Adding strictly correlated electrons to 9 sites of a Lieb lattice

A finite lattice model has any number of electrons, at most one per site. The sites are A (2,0), B (3,0), C (0,1), D (2,1), E (0,2), F (1,2), G (2,2), H (3,2), J (2,3):

      A B
  C   D
  E F G H
      J

The screened pair energy 200 exp(−r/2)/r is rounded to w = 121, 70, 37, 29, 17, 15, 13, 9 at squared distances r² = 1, 2, 4, 5, 8, 9, 10, 13. For 0 ≤ x ≤ 0.9 the mean occupations are ρ = A 0.5, B 0.4, C 0.4, D 0.4, E 0.2, F 0.4, G 0.4, H 0.1 + x, J x. A plan is a mixture of configurations (lists of occupied sites) with these means, and V(x) is the least mean repulsion of any plan.

The pair energies are
    B  C   D   E   F   G   H   J
A 121 29 121  17  29  37  29  15
B     13  70   9  17  29  37  13
C         37 121  70  29  13  17
D             29  70 121  70  37
E                121  37  15  29
F                    121  37  70
G                        121 121
H                             70

Lower bounds. For a potential u on the sites, let c be the least of repulsion minus summed u over the 512 configurations. Averaging over a plan gives V(x) ≥ c + Σ u_i ρ_i(x), a line of slope u_H + u_J. Each u below is optimal at the stated x, and a configuration that attains c is in brackets.
1. At x = 0, u = (111, 87, 58, 152, 54, 103, 111, 66, 66) has c = 95 − 280 = −185 (ACG) and Σuρ = 277.3 + 132x, so V ≥ 92.3 + 132x.
2. At x = 0.9, u = (155, 137, 90, 259, 92, 204, 345, 241, 227) has c = 481 − 1058 = −577 (ACGHJ) and Σuρ = 534 + 468x, so V ≥ −43 + 468x.
3. Lines 1 and 2 cross at x ≈ 0.40, where u = (136, 110, 75, 218, 73, 165, 253, 165, 155) has c = 258 − 629 = −371 (ACGH) and Σuρ = 427.5 + 320x, so V ≥ 56.5 + 320x.
4. Lines 1 and 3 cross at x ≈ 0.19, where u = (120, 96, 67, 202, 63, 126, 175, 116, 89) has c = 95 − 362 = −267 (ACG) and Σuρ = 350.6 + 205x, so V ≥ 83.6 + 205x.
5. Lines 2 and 3 cross at x ≈ 0.67, where u = (149, 133, 84, 253, 82, 194, 308, 210, 190) has c = 258 − 751 = −493 (ACGH) and Σuρ = 500.7 + 400x, so V ≥ 7.7 + 400x.
6. Lines 1 and 4 cross at x ≈ 0.12, where u = (120, 96, 67, 188, 63, 112, 147, 102, 75) has c = 95 − 334 = −239 (ACG) and Σuρ = 326.8 + 177x, so V ≥ 87.8 + 177x.
7. Lines 3 and 4 cross at x ≈ 0.24, where u = (146, 122, 79, 228, 75, 169, 232, 142, 120) has c = 95 − 457 = −362 (ACG) and Σuρ = 434.2 + 262x, so V ≥ 72.2 + 262x.
8. Lines 3 and 5 cross at x = 0.61, where u = (149, 133, 80, 233, 78, 170, 268, 190, 170) has c = 258 − 687 = −429 (ACGH) and Σuρ = 462.7 + 360x, so V ≥ 33.7 + 360x.
9. Lines 2 and 5 cross at x ≈ 0.75, where u = (161, 137, 96, 265, 94, 210, 324, 214, 202) has c = 258 − 795 = −537 (ACGH) and Σuρ = 533.5 + 416x, so V ≥ −3.5 + 416x.
10. Lines 3 and 7 cross at x ≈ 0.27, where u = (146, 122, 79, 228, 75, 169, 253, 163, 141) has c = 258 − 641 = −383 (ACGH) and Σuρ = 444.7 + 304x, so V ≥ 61.7 + 304x.
11. Lines 3 and 8 cross at x = 0.57, where u = (136, 120, 71, 220, 69, 161, 255, 177, 157) has c = 258 − 639 = −381 (ACGH) and Σuρ = 430.3 + 334x, so V ≥ 49.3 + 334x.
12. Lines 2 and 9 cross at x ≈ 0.76, where u = (161, 137, 96, 265, 94, 210, 345, 235, 223) has c = 481 − 1060 = −579 (ACGHJ) and Σuρ = 544 + 458x, so V ≥ −35 + 458x.
13. Lines 3 and 10 cross at x ≈ 0.33, where u = (136, 114, 71, 218, 69, 161, 253, 165, 151) has c = 258 − 625 = −367 (ACGH) and Σuρ = 425.1 + 316x, so V ≥ 58.1 + 316x.
14. Lines 3 and 11 cross at x ≈ 0.51, where u = (136, 120, 71, 218, 69, 161, 253, 175, 155) has c = 258 − 635 = −377 (ACGH) and Σuρ = 428.5 + 330x, so V ≥ 51.5 + 330x.

Upper bounds. At both ends, and wherever the highest line changes, a plan attains it:
x = 0: 0.3 ACG + 0.2 BDE + 0.1 AF + 0.1 AFH + 0.1 BCG + 0.1 BDF + 0.1 DF costs 0.3·95 + 0.2·108 + 0.1·29 + 0.1·95 + 0.1·71 + 0.1·157 + 0.1·70 = 92.3.
Lines 1 and 6, x = 4.5/45 = 0.1: 0.2 ACG + 0.2 AFH + 0.2 BDF + 0.1 AEG + 0.1 BCG + 0.1 BDE + 0.1 CDJ costs 0.2·95 + 0.2·95 + 0.2·157 + 0.1·91 + 0.1·71 + 0.1·108 + 0.1·91 = 105.5.
Lines 6 and 4, x = 4.2/28 = 0.15: 0.2 AFH + 0.2 BDF + 0.15 ACG + 0.15 AEG + 0.1 BCDJ + 0.1 BCG + 0.05 CDJ + 0.05 DEH costs 0.2·95 + 0.2·157 + 0.15·95 + 0.15·91 + 0.1·187 + 0.1·71 + 0.05·91 + 0.05·114 = 114.35.
Lines 4 and 7, x = 11.4/57 = 0.2: 0.2 AEG + 0.2 AFH + 0.2 BCDJ + 0.1 ACG + 0.1 BCG + 0.1 BDF + 0.1 DFH costs 0.2·91 + 0.2·95 + 0.2·187 + 0.1·95 + 0.1·71 + 0.1·157 + 0.1·177 = 124.6.
Lines 7 and 10, x = 10.5/42 = 0.25: 0.25 AFH + 0.2 AEG + 0.2 BCDJ + 0.1 BCG + 0.1 DFH + 0.05 ACG + 0.05 BCDG + 0.05 BDFJ costs 0.25·95 + 0.2·91 + 0.2·187 + 0.1·71 + 0.1·177 + 0.05·95 + 0.05·299 + 0.05·277 = 137.7.
Lines 10 and 13, x = 3.6/12 = 0.3: 0.2 AEG + 0.2 AFH + 0.2 BCDJ + 0.1 ACGH + 0.1 BCG + 0.1 BDFJ + 0.1 DFH costs 0.2·91 + 0.2·95 + 0.2·187 + 0.1·258 + 0.1·71 + 0.1·277 + 0.1·177 = 152.9.
Lines 13 and 3, x = 1.6/4 = 0.4: 0.2 AFH + 0.2 BCDJ + 0.1 ACGH + 0.1 AEG + 0.1 AEGH + 0.1 BCGJ + 0.1 BDFJ + 0.1 DFH costs 0.2·95 + 0.2·187 + 0.1·258 + 0.1·91 + 0.1·256 + 0.1·222 + 0.1·277 + 0.1·177 = 184.5.
Lines 3 and 14, x = 5/10 = 0.5: 0.2 AEGH + 0.2 BCDJ + 0.1 ACGH + 0.1 AFH + 0.1 AFHJ + 0.1 BCGJ + 0.1 BDFJ + 0.1 DFH costs 0.2·256 + 0.2·187 + 0.1·258 + 0.1·95 + 0.1·250 + 0.1·222 + 0.1·277 + 0.1·177 = 216.5.
Lines 14 and 11, x = 2.2/4 = 0.55: 0.2 AEGH + 0.2 AFHJ + 0.2 BCDJ + 0.1 ACGH + 0.1 BDFJ + 0.1 DFH + 0.05 BCGH + 0.05 BCGJ costs 0.2·256 + 0.2·250 + 0.2·187 + 0.1·258 + 0.1·277 + 0.1·177 + 0.05·242 + 0.05·222 = 233.
Lines 11 and 8, x = 15.6/26 = 0.6: 0.2 AEGH + 0.2 AFHJ + 0.2 BDFJ + 0.1 ACGH + 0.1 BCDJ + 0.1 BCGH + 0.1 CDHJ costs 0.2·256 + 0.2·250 + 0.2·277 + 0.1·258 + 0.1·187 + 0.1·242 + 0.1·244 = 249.7.
Lines 8 and 5, x = 26/40 = 0.65: 0.2 AEGH + 0.2 AFHJ + 0.2 BDFJ + 0.1 ACGH + 0.1 BCDHJ + 0.1 CDHJ + 0.05 BCGH + 0.05 BCGJ costs 0.2·256 + 0.2·250 + 0.2·277 + 0.1·258 + 0.1·377 + 0.1·244 + 0.05·242 + 0.05·222 = 267.7.
Lines 5 and 9, x = 11.2/16 = 0.7: 0.2 AEGH + 0.2 AFHJ + 0.2 BCDHJ + 0.1 ACGH + 0.1 BCGJ + 0.1 BDFJ + 0.1 DFHJ costs 0.2·256 + 0.2·250 + 0.2·377 + 0.1·258 + 0.1·222 + 0.1·277 + 0.1·354 = 287.7.
Lines 9 and 12, x = 31.5/42 = 0.75: 0.25 AFHJ + 0.2 AEGH + 0.2 BCDHJ + 0.1 BCGJ + 0.1 DFHJ + 0.05 ACGH + 0.05 BCDGJ + 0.05 BDFHJ costs 0.25·250 + 0.2·256 + 0.2·377 + 0.1·222 + 0.1·354 + 0.05·258 + 0.05·487 + 0.05·491 = 308.5.
Lines 12 and 2, x = 8/10 = 0.8: 0.2 AEGH + 0.2 AFHJ + 0.2 BCDHJ + 0.1 ACGHJ + 0.1 BCGJ + 0.1 BDFHJ + 0.1 DFHJ costs 0.2·256 + 0.2·250 + 0.2·377 + 0.1·481 + 0.1·222 + 0.1·491 + 0.1·354 = 331.4.
x = 0.9: 0.2 ACGHJ + 0.2 AFHJ + 0.1 AEGH + 0.1 BCDHJ + 0.1 BCGHJ + 0.1 BDEHJ + 0.1 BDFHJ + 0.1 DFHJ costs 0.2·481 + 0.2·250 + 0.1·256 + 0.1·377 + 0.1·463 + 0.1·379 + 0.1·491 + 0.1·354 = 378.2.
Mixing neighbouring plans attains it in between, so V is exact throughout. Its greatest sag below its end-to-end chord is 34.87, and relative to that the largest gap was 114% with 2 lines, 15% with 3, 14% with 4, 5.8% with 5 or 6, 4.6% with 7, 2.5% with 8 or 9, 2.2% with 10, 1.2% with 11, 0.86% with 12 and 0.41% with 13.

At a kink two potentials are optimal, so their difference stops a combination of counts n from fluctuating:
x | slope | in every optimal plan
0.1 | 132 → 177 | 4n(DGH) + n(ABCEFJ) = 6
0.15 | 177 → 205 | 2n(G) + n(DFHJ) = 2
0.2 | 205 → 262 | 57n(G) + 43n(F) + 31n(J) + 26n(ABDH) + 12n(CE) = 95, and also n(FGJ) = 1
0.25 | 262 → 304 | n(GHJ) = 1
0.3 | 304 → 316 | 5n(J) + n(H) − 3n(E) − 4n(BCF) − 5n(AD) = −8, and also n(BEH) = 1
0.4 | 316 → 320 | n(CEFJ) − n(B) = 1
0.5 | 320 → 330 | 5n(BH) − 2n(CEF) = 3
0.55 | 330 → 334 | n(DGHJ) = 2
0.6 | 334 → 360 | 13n(ABDGHJ) + 9n(CEF) = 48
0.65 | 360 → 400 | 10n(G) + 6n(F) + 5n(DHJ) + n(CE) = 16
0.7 | 400 → 416 | 4n(FG) + 3n(ACDEJ) + n(BH) = 11, and also n(BFGH) = 2
0.75 | 416 → 458 | n(GHJ) = 2
0.8 | 458 → 468 | 3n(H) + 2n(J) − n(E) − 3n(ACDF) = −1, and also n(EJ) = 1
For any bias b between 205 and 262, V(x) − bx is least at x = 0.2. Of the slope's overall rise of 336, the kinks where the total number is sharp carry 45 at x = 0.1 (three electrons) and 26 at x = 0.6 (four electrons).